Weighted clusters for the spin-1/2 Heisenberg model in a field on the Shastry–Sutherland lattice, J = (1, 1), h = 1.5

Spins 1/2 sit on the infinite Shastry–Sutherland lattice (a square lattice with orthogonal diagonal dimers, equivalent to the tiling 3².4.3.4). Its 2D cell has four sites (A1 to A4), and A2(−1,0) is A2 shifted by (−1,0) cells. Each cell's ten bonds form two symmetry classes:
class 1, J₁ = 1: A1–A2, A1–A2(−1,0), A1–A3, A1–A3(0,1), A2–A4, A2–A4(0,1), A3–A4, A3–A4(−1,0) (making a connected net)
class 2, J₂ = 1: A1–A4(−1,1), A2–A3 (making dimers)
H = Σ J Sᵢ·Sⱼ − h Σ Sᶻᵢ counts each bond once, with h = 1.5 and ħ = 1. Bound the ground-state energy per site, e.

Bounds are rounded outwards (lower ones down, upper ones up), and a tiny safety margin can shift even round values. Unless stated otherwise, gaps and percentages come from the printed numbers.

Let c₁, c₂ be the means of ⟨S·S⟩ over each class and m that of ⟨Sᶻ⟩ over the sites. Then e = 2c₁ + 0.5 c₂ − 1.5 m. Let each bond take the field 0.3 |J| from each end. One bond splits by its total Sᶻ, with levels −0.75, 0.25, −0.05, 0.55. Term by term, e ≥ −(5/2) × 0.75 = −1.8750.

Any state bounds e from above. These repeat a unit along the given cell vectors, perhaps with commuting or disjoint gates on top, so that interval arithmetic can evaluate them on the infinite lattice.
optimized unit | repeated by | e ≤
four unentangled spins | (1,0) (0,1) | −0.5156
four spins with 10 commuting gates exp(−iθSᶻSᶻ), one a bond, in local axes | (1,0) (0,1) | −0.6325
one 16-site cluster | (2,0) (0,2) | −0.6291
one 16-site cluster joined by three 4-site gates | (2,0) (0,2) | −0.6599

For Anderson's cluster bound, spread one cell's total couplings, 8 for c₁, 2 for c₂ and −6 for m, over the matching terms in a cluster, to make an operator W. Averaged over its symmetry copies, ⟨W⟩ = 4e in the ground state, so e ≥ λ/4 for its lowest eigenvalue λ. The weights can be tuned, and other terms added with weights that cancel over equivalent places, since neither changes that average. These are six of 50 clusters tried with tuned weights, each the best trade-off of bound and simplicity in its size range, except V, picked as a weaker contrast:
I, a class-1 bond with three of its seven neighbours: A1, A2, A3, A4, A4(0,1)
II, A1 with its five neighbours and one further site: A1, A4(−1,1), A2, A3, A4, A2(−1,0), A3(0,1)
III, a class-1 bond with its seven neighbours: A1, A2, A3, A4(0,1), A3(0,1), A4, A4(−1,1), A1(1,0), A2(−1,0)
IV, a class-1 square with its eight neighbours: A1, A2, A4(0,1), A3(0,1), A3, A1(1,0), A2(0,1), A4(−1,1), A4, A1(0,1), A2(−1,0), A3(1,1)
V, a class-2 bond with its six neighbours and four further sites: A1, A4(−1,1), A2(−1,0), A3(0,1), A2, A3, A2(−1,1), A3(−1,1), A4, A1(−1,1), A2(0,1), A3(−1,0)
VI, a class-1 square with its eight neighbours and two further sites: A1, A2, A4(0,1), A3(0,1), A1(1,0), A3, A2(0,1), A4(−1,1), A2(−1,0), A3(1,1), A4, A1(0,1), A2(−1,1), A3(1,0)

The table has certified lower bounds on e, with the number of free weights in brackets. The gap is from a row's best bound to the best trial state's energy, relative to that energy's magnitude, 0.6599.
cluster | sites | bonds by class | equal weights | tuned weights | added pair terms | added three-site terms | gap | seconds
I | 5 | 5+1 | −0.9351 | −0.8140 (8) | −0.8138 (16) | −0.8125 (26) | 23% | 0.2
II | 7 | 8+2 | −0.8451 | −0.7498 (8) | −0.7421 (18) | −0.7352 (32) | 11% | 0.6
III | 9 | 11+3 | −0.8293 | −0.7302 (20) | −0.7160 (72) | not run | 8.5% | 2
IV | 12 | 16+4 | −0.7718 | −0.7075 (5) | −0.6970 (19) | −0.6906 (79) | 4.7% | 18
V | 12 | 12+5 | −0.9575 | −0.7420 (8) | −0.7271 (24) | −0.7139 (57) | 8.2% | 20
VI | 14 | 20+4 | −0.7799 | −0.7039 (16) | −0.6945 (80) | not run | 5.2% | 51
On IV, tuned weights close 57% of the gap from −0.7718, added pair terms 9.4% and added three-site terms 5.7%.

Number the sites of IV from 1 to 12. Each row's terms share its weight evenly.
for | terms | equal weight | mean in a ground state of that W | tuned weight
c₁ | 1–2, 1–4, 2–3, 3–4 | 2 | −0.224 | 3.74
c₁ | 1–5, 2–6, 3–7, 4–8 | 2 | −0.378 | 1.9
c₁ | 1–11, 2–9, 3–12, 4–10 | 2 | −0.422 | 1.79
c₁ | 5–9, 6–12, 7–10, 8–11 | 2 | −0.098 | 0.57
c₂ | 1–8, 2–5, 3–6, 4–7 | 2 | 0.078 | 2
m | 1, 2, 3, 4 | −2 | −0.043 | −4.33
m | 5, 6, 7, 8 | −2 | 0.318 | −0.84
m | 9, 10, 11, 12 | −2 | 0.225 | −0.83
Equal weights let c₁ be −0.422 on 1–11 but −0.098 on the equivalent 5–9. Tuning gives these two terms the weights 0.45 and 0.14, and both means become −0.287 in a mixture of the tuned W's lowest states. For total Sᶻ = 0, 1, 2, 3, 4, W's lowest levels are −2.8063, −2.8298, −2.8298, −2.8175, −2.7445, and no other sector goes below the least of them. With these rounded weights, interval Cholesky factorization proves W ≥ −2.8299, so e ≥ −0.7075.

That optimum still tells apart operators that the lattice makes equivalent. Added terms equalize the sets (a), (b) and (c) in turn, each the best of up to four tried, using three of the 14 further free weights.
set | added terms | mean just before its turn | weight
(a) | SˣSˣ + SʸSʸ on 1–12, 2–10, 3–11, 4–9 | −0.127 | 0.32
(a) | SˣSˣ + SʸSʸ on 9–11, 9–12, 10–11, 10–12 | −0.185 | −0.32
(b) | Sᶻ₁Sᶻ₃, Sᶻ₂Sᶻ₄ | 0.056 | 0.32
(b) | Sᶻ₆Sᶻ₉, Sᶻ₇Sᶻ₁₂, Sᶻ₈Sᶻ₁₀, Sᶻ₅Sᶻ₁₁ | −0.028 | −0.32
(c) | SˣSˣ + SʸSʸ on 1–6, 2–7, 3–8, 4–5 | 0.114 | −0.29
(c) | SˣSˣ + SʸSʸ on 1–10, 2–11, 3–9, 4–12 | 0.143 | 0.29
The eight earlier weights are now 3.63, 1.99, 1.81, 0.57, 2, −4.35, −0.94, −0.71. With this rounding, W ≥ −2.8011, so e ≥ −0.7003, a gain of 0.0072. With unrounded weights, the three steps bring 50%, 36% and 14% of the gain. The table's −0.6970 comes from a separate certificate, with all 19 free weights tuned to seven decimals.

The best lower bound is the table's entry for IV with added three-site terms, whose certificate isn't printed. So −0.6906 ≤ e ≤ −0.6599, which is 0.1443 to 0.1750 below the unentangled state's −0.5156. Diagonalizing 16 sites with periods (2,0) (0,2) gives an uncertified −0.6771.
uncertified mean | optimum of cluster IV | best trial state | difference × coefficient in e
c₁ | −0.2832 | −0.2780 | 0.0104
c₂ | 0.1419 | 0.1914 | 0.0248
m | 0.1300 | 0.1331 | −0.0047
The last column adds up to 0.0305, which differs from cluster IV's gap of 0.0307 owing to rounding.

Retuning cluster IV, without added terms, at other values of h gives these bounds, beside its uncertified means:
h | e ≥ | c₁ | c₂ | m
0 | −0.6158 | −0.35 | 0.16 | 0.00
0.5 | −0.6254 | −0.34 | 0.15 | 0.04
1 | −0.6558 | −0.32 | 0.14 | 0.08
2 | −0.7825 | −0.24 | 0.12 | 0.18
2.5 | −0.8875 | −0.16 | 0.08 | 0.24
3.5 | −1.1812 | −0.03 | 0.14 | 0.34
Used as a trial state at another h, the original ground state has energy e + (−m)(h − 1.5), which can't be below that row's bound. Since e ≤ −0.6599, h = 2.5 gives m ≤ (−0.8875 + 0.6599)/(−1) ≤ 0.228 and h = 0.5 gives m ≥ (−0.6254 + 0.6599)/1 ≥ 0.034.